Exactly solvable pieces for the spin-1 Heisenberg model on a partly diamond-decorated lonsdaleite lattice, J = (1, 1/4, −1)

Spins 1 sit on the infinite lonsdaleite lattice with each bond of one kind replaced by a bonded pair of sites, each joined to both its ends. Its 3D cell has eight sites (A1 to A4, B1 to B4), and A2(−1,0,0) is A2 shifted by (−1,0,0) cells. Each cell's 16 bonds form three symmetry classes:
class 1, J₁ = 1: A1–A2, A1–A2(−1,0,0), A1–A2(0,1,0), A3–A4(0,0,1), A3–A4(−1,0,1), A3–A4(0,1,1) (original bonds, making sheets)
class 2, J₂ = 1/4: A1–B1, A1–B2, A2–B3, A2–B4, A3–B1, A3–B2, A4–B3, A4–B4 (making squares)
class 3, J₃ = −1: B1–B2, B3–B4 (making dimers)
H = Σ J Sᵢ·Sⱼ counts each bond once, with ħ = 1. Bound the ground-state energy per site, e.

Decimal bounds are rounded outwards (lower ones down, upper ones up). Gaps and percentages come from the printed numbers.

Let cₖ be the mean of ⟨S·S⟩ over class k. The classes have 3/4, 1 and 1/4 bonds per site, so e = (3/4)c₁ + (1/4)c₂ − (1/4)c₃. An operator inequality on a small piece, averaged over its symmetry copies, constrains c₁, c₂ and c₃ in any state. Minimizing e under such constraints gives a lower bound. A piece's sites are numbered as listed, and a sum of spins shares its letter with its quantum number.

Single bonds allow −2 ≤ c₁, c₂, c₃ ≤ 1, so e ≥ −9/4, with the optimum c = (−2, −2, 1).

Stars.
(a) On the four-arm star {A1, A2, B1, A2(−1,0,0), A2(0,1,0)}, K = S₂+S₃+S₄+S₅ and T = S₁+K give S₁·K = (1/2)T(T+1) − (1/2)K(K+1) − 1, with minimum −5 at (K, T) = (4, 3) (next −4 at (3, 2), then −3 at (2, 1)). Its bonds 1–2, 1–4, 1–5 (class 1) and 1–3 (class 2) give 3c₁ + c₂ ≥ −5, which the last optimum's −8 violates.
By c₃ ≤ 1 and (a), e = (1/4)(−c₃) + (1/4)(3c₁ + c₂) ≥ −1/4 − 5/4 = −3/2, now at c = (−4/3, −1, 1).

Simplices gain nothing, as c = (−4/3, −1, 1) still satisfies the one inequality kept for these pieces: 2c₂ + c₃ ≥ −3, from equal weights on the triangle {A3, B1, B2}.

Complete multipartite pieces.
(b) On the square {A1, A3, B1, B2} (opposite corners first), K = S₁+S₂, L = S₃+S₄ and T = K+L give K·L = (1/2)T(T+1) − (1/2)L(L+1) − (1/2)K(K+1), with minimum −6 at (K, L, T) = (2, 2, 0) (next −5 at (2, 2, 1)). Its four bonds of class 2 give 4c₂ ≥ −6, which the last optimum's −4 satisfies.
They gain nothing, as c = (−4/3, −1, 1) still satisfies the one inequality kept for these pieces.

Pieces with weighted inner bonds.
(c) On the 6-site piece {A1, A2, A2(−1,0,0), A2(0,1,0), B1, B2}, K = S₅+S₆, L = S₂+S₃+S₄+K and T = S₁+L give 2S₁·L + S₅·S₆ = T(T+1) − L(L+1) + (1/2)K(K+1) − 4, with minimum −11 at (K, L, T) = (1, 4, 3) and (2, 5, 4) (next −10 at (0, 3, 2)). Its bonds 1–2, 1–3, 1–4 (class 1), 1–5, 1–6 (class 2) and 5–6 (class 3), counted with their weights, give 6c₁ + 4c₂ + c₃ ≥ −11, which the last optimum's −11 just meets.
They gain nothing, as c = (−4/3, −1, 1) still satisfies all 26 inequalities kept for these pieces. The others aren't listed here.

Trial states give upper bounds.
Put A2, A4, B1 and B2 down and A1, A3, B3 and B4 up in every cell. Then 6 of 6, 8 of 8 and 0 of 2 bonds are antiparallel, so c = (−1, −1, 1) and e ≤ −5/4 = −1.25.
On each antiparallel bond of class 1, with i up and j down, now apply exp(−2iθ SˣᵢSʸⱼ), and write s = sin θ, u = cos θ. These gates commute, and a partner of spin S shortens a site's mean spin by u^(2S). Summing 2S over a site's partners gives m = 6 (A1, A2, A3, A4) and 0 (B1, B2, B3, B4). With g = uᵐ⁻¹, a gated bond's ⟨S·S⟩ is multiplied by gᵢgⱼ + s(gᵢ + gⱼ), and any other's by u^(2S) for each partner that its ends don't share:
  c₁ = −u¹⁰ − 2su⁵
  c₂ = −u⁶
  c₃ = 1
At s = 0.15, c ≈ (−1.17586, −0.93401, 1) and e ≤ −1.3653.

Each row keeps the pieces above it, except in the last column. Gaps run from the exact fractions above to the −1.3653 of the gated state, relative to its magnitude.
pieces added | inequalities kept for these pieces (the strongest for each left side) | e ≥ | gap | e ≥ from these and single bonds
single bonds | 6 | −2.2500 | 65% | −2.2500
stars | 9 | −1.5000 | 9.9% | −1.5000
simplices | 1 | −1.5000 | 9.9% | −2.2500
complete multipartite pieces | 1 | −1.5000 | 9.9% | −2.1250
pieces with weighted inner bonds | 26 | −1.5000 | 9.9% | −1.7500
The last column also rests on:
  for complete multipartite pieces, e = (3/4)c₁ + (1/4)(−c₃) + (1/16)(4c₂) ≥ −3/2 − 1/4 − 3/8 = −17/8
  for pieces with weighted inner bonds, e = (3/8)c₁ + (5/16)(−c₃) + (1/16)(6c₁ + 4c₂ + c₃) ≥ −3/4 − 5/16 − 11/16 = −7/4
Of the inequalities kept in all rows together, 33 aren't printed above, as no bound in the table needs them.

So −1.5000 ≤ e ≤ −1.3653. The gated state leaves slack 0 in c₃ ≤ 1 and 0.5384 in (a). Multiplied by 1/4 and 1/4, that is 0% and 100% of the gap of 0.1347. With e ≤ −1.3653, single bonds and the lettered inequalities force c₁ ≤ −0.987; c₂ ≥ −1.500; c₃ ≥ 0.461.

Varying J₂ alone also uses:
  3c₁ ≥ −4, from equal weights on the three-arm star {A1, A2, A2(−1,0,0), A2(0,1,0)}
The bound is then a broken line:
J₂ | optimal c | e ≥
0 to 1/2 | (−4/3, −1, 1) | −5/4 − J₂
1/2 to 2 | (−1, −3/2, 1) | −1 − (3/2)J₂